How a Zeeman field on C1 polarizes the rest of fumaronitrile

Fumaronitrile, C₄H₂N₂, is the planar all-trans zigzag CH(CN)–CH(CN), numbered 1 to 2 in that order, with C3–N4 on C1 and C5–N6 on C2. Its chain bonds lie in the yz plane at ±30° to +y, with the even atoms towards +z, and all its angles are 120° (180° at a triple bond), with the zigzag continued by the CN on C1 and the CN on C2. Its bonds, and their symmetric copies, are C1–C2 = 1.35, C1–C3 = 1.43, C3–N4 = 1.16 and C–H = 1.09 Å. Ĥ is the Coulomb Hamiltonian of 6 π electrons (34 more are frozen) in 6 orbitals: π₁² π₂² π₃² of Hartree–Fock (RHF) in cc-pVDZ, and the 3 virtual π combinations closest to the STO-3G space. Its rounded integrals define a finite-basis problem, not the continuum one. Energies are in Eh, with totals counted from E(RHF) = −261.513 Eh. The Fock levels are π₁ −0.565 (20% each on C1 and C2), π₂ −0.516 (25% each on C3 and C5), π₃ −0.410 (27% each on C1 and C2), π₄ 0.104 (30% each on C1 and C2), π₅ 0.324 (27% each on C3 and C5) and π₆ 0.399 (20% each on C3 and C5). Percentages are uncertified weights of orbitals on atoms and, below, of vectors in excitations i → a of the RHF determinant (only the largest are listed).

ψ is the lowest of 92 ¹Ag states (in C₂h), with energy E₀. Let O_b be the π spin S_z on atom b, in Löwdin-orthogonalized projections of the valence STO-3G functions. Adding −εO_a to Ĥ, where a is C1, changes ⟨O_b⟩ by εR_b to first order. Bound R_b, first when b is N6. Bounds are rounded outwards. Widths are taken from the printed bounds; other table entries, intermediate steps and diagnostics use unrounded values.

As an exception, the self-response's ratio to the uncoupled one comes from the printed numbers. Its range is rounded outwards.

R_b = 2⟨f|K⁻¹|g⟩, where K = Ĥ − E₀, and f and g are O_aψ and O_bψ, both triplets. An untimed diagonalization, then verified, supplies ψ and the gap in K ⪰ Δ for each symmetry in which f has a part:
symmetry | states | lowest state | Δ | f consists of | ‖f‖ | ‖g‖ | ⟨f, g⟩
³Ag | 90 | 48% π₂ → π₄ | 0.265 | 32% π₃ → π₅ and 22% π₁ → π₅ | 0.0975 | 0.2851 | −0.0051
³Bu | 99 | 80% π₃ → π₄ | 0.169 | 37% π₃ → π₄ and 24% π₁ → π₄ | 0.3979 | 0.2927 | −0.0147

For any x and y, with residuals r = f − Kx and s = g − Ky, J = ⟨f, y⟩ + ⟨x, s⟩ is off by ⟨r|K⁻¹|s⟩. As ‖2K⁻¹ − 1/Δ‖ ≤ 1/Δ, R_b lies in 2J + (⟨r, s⟩ ± ‖r‖‖s‖)/Δ, summed over symmetries (Barnsley–Robinson). With x = y = 0 this is (−0.005147 ± 0.09748×0.2851)/0.265 + (−0.01473 ± 0.3979×0.2927)/0.169 ≈ [−0.91, 0.69]. Taking x = f/ω, with f's mean excitation energy ω = 0.509 and 0.240, and y likewise, gives −0.2869 + (−2.743×10⁻⁵ ± 0.02911×0.07147)/0.265 + (−0.01158 ± 0.2279×0.09468)/0.169 ≈ [−0.50, −0.21]. Later rows make J stationary in larger spaces: the span of O_cψ over all atoms c, or excitations of the determinant. Widths are relative to the uncertified R_b = −0.374.
x and y | dimension | ms | 2J | centre shift | ± | R_b | relative width | R_a
x = y = 0 | 0 | 2 | 0 | −0.107 | 0.794 | [−0.91, 0.69] | 428% | [0.00, 1.95]
x ∝ f, y ∝ g | 2 | 2 | −0.287 | −0.069 | 0.136 | [−0.50, −0.21] | 78% | [1.35, 1.98]
span of all O_cψ | 5 | 3 | −0.3739 | −0.001 | 0.0298 | [−0.405, −0.345] | 16% | [1.591, 1.658]
singles | 9 | 2 | −0.249 | −0.274 | 0.758 | [−1.29, 0.24] | 409% | [1.16, 3.42]
up to doubles | 54 | 2 | −0.259 | −0.277 | 0.731 | [−1.27, 0.20] | 393% | [1.21, 3.43]
up to triples | 135 | 3 | −0.369 | −0.024 | 0.057 | [−0.45, −0.33] | 32% | [1.59, 1.77]
up to quadruples | 180 | 3 | −0.3708 | −0.0193 | 0.0406 | [−0.431, −0.349] | 22% | [1.59, 1.74]

Pooling the symmetries, with one gap and total norms, would make the doubles' interval 1.3 times as wide. The 5 vectors made from the correlated ψ give an interval 24 times narrower than the 54 excitations of the determinant.

For all atoms, beside the uncertified sum over uncoupled RHF orbitals:
b | bonds from C1 | ⟨f, g⟩ | uncoupled | x ∝ f, y ∝ g | span of all O_cψ | first of all the trial spaces to fix the sign
C1 | 0 | 0.1678 | 0.377 | [1.35, 1.98] | [1.591, 1.658] | x ∝ f, y ∝ g
C2 | 1 | −0.1488 | −0.327 | [−1.90, −1.27] | [−1.575, −1.508] | x ∝ f, y ∝ g
C3 | 1 | −0.0170 | −0.013 | [−0.35, −0.02] | [−0.190, −0.139] | x ∝ f, y ∝ g
N4 | 2 | 0.0096 | 0.011 | [0.11, 0.39] | [0.231, 0.292] | x ∝ f, y ∝ g
C5 | 2 | 0.0083 | 0.003 | [0.04, 0.37] | [0.169, 0.220] | x ∝ f, y ∝ g
N6 | 3 | −0.0199 | −0.050 | [−0.50, −0.21] | [−0.405, −0.345] | x ∝ f, y ∝ g

The signs provably alternate with the number of bonds. By the best bounds on R_a, the self-response is 4.22 to 4.40 times the uncoupled one.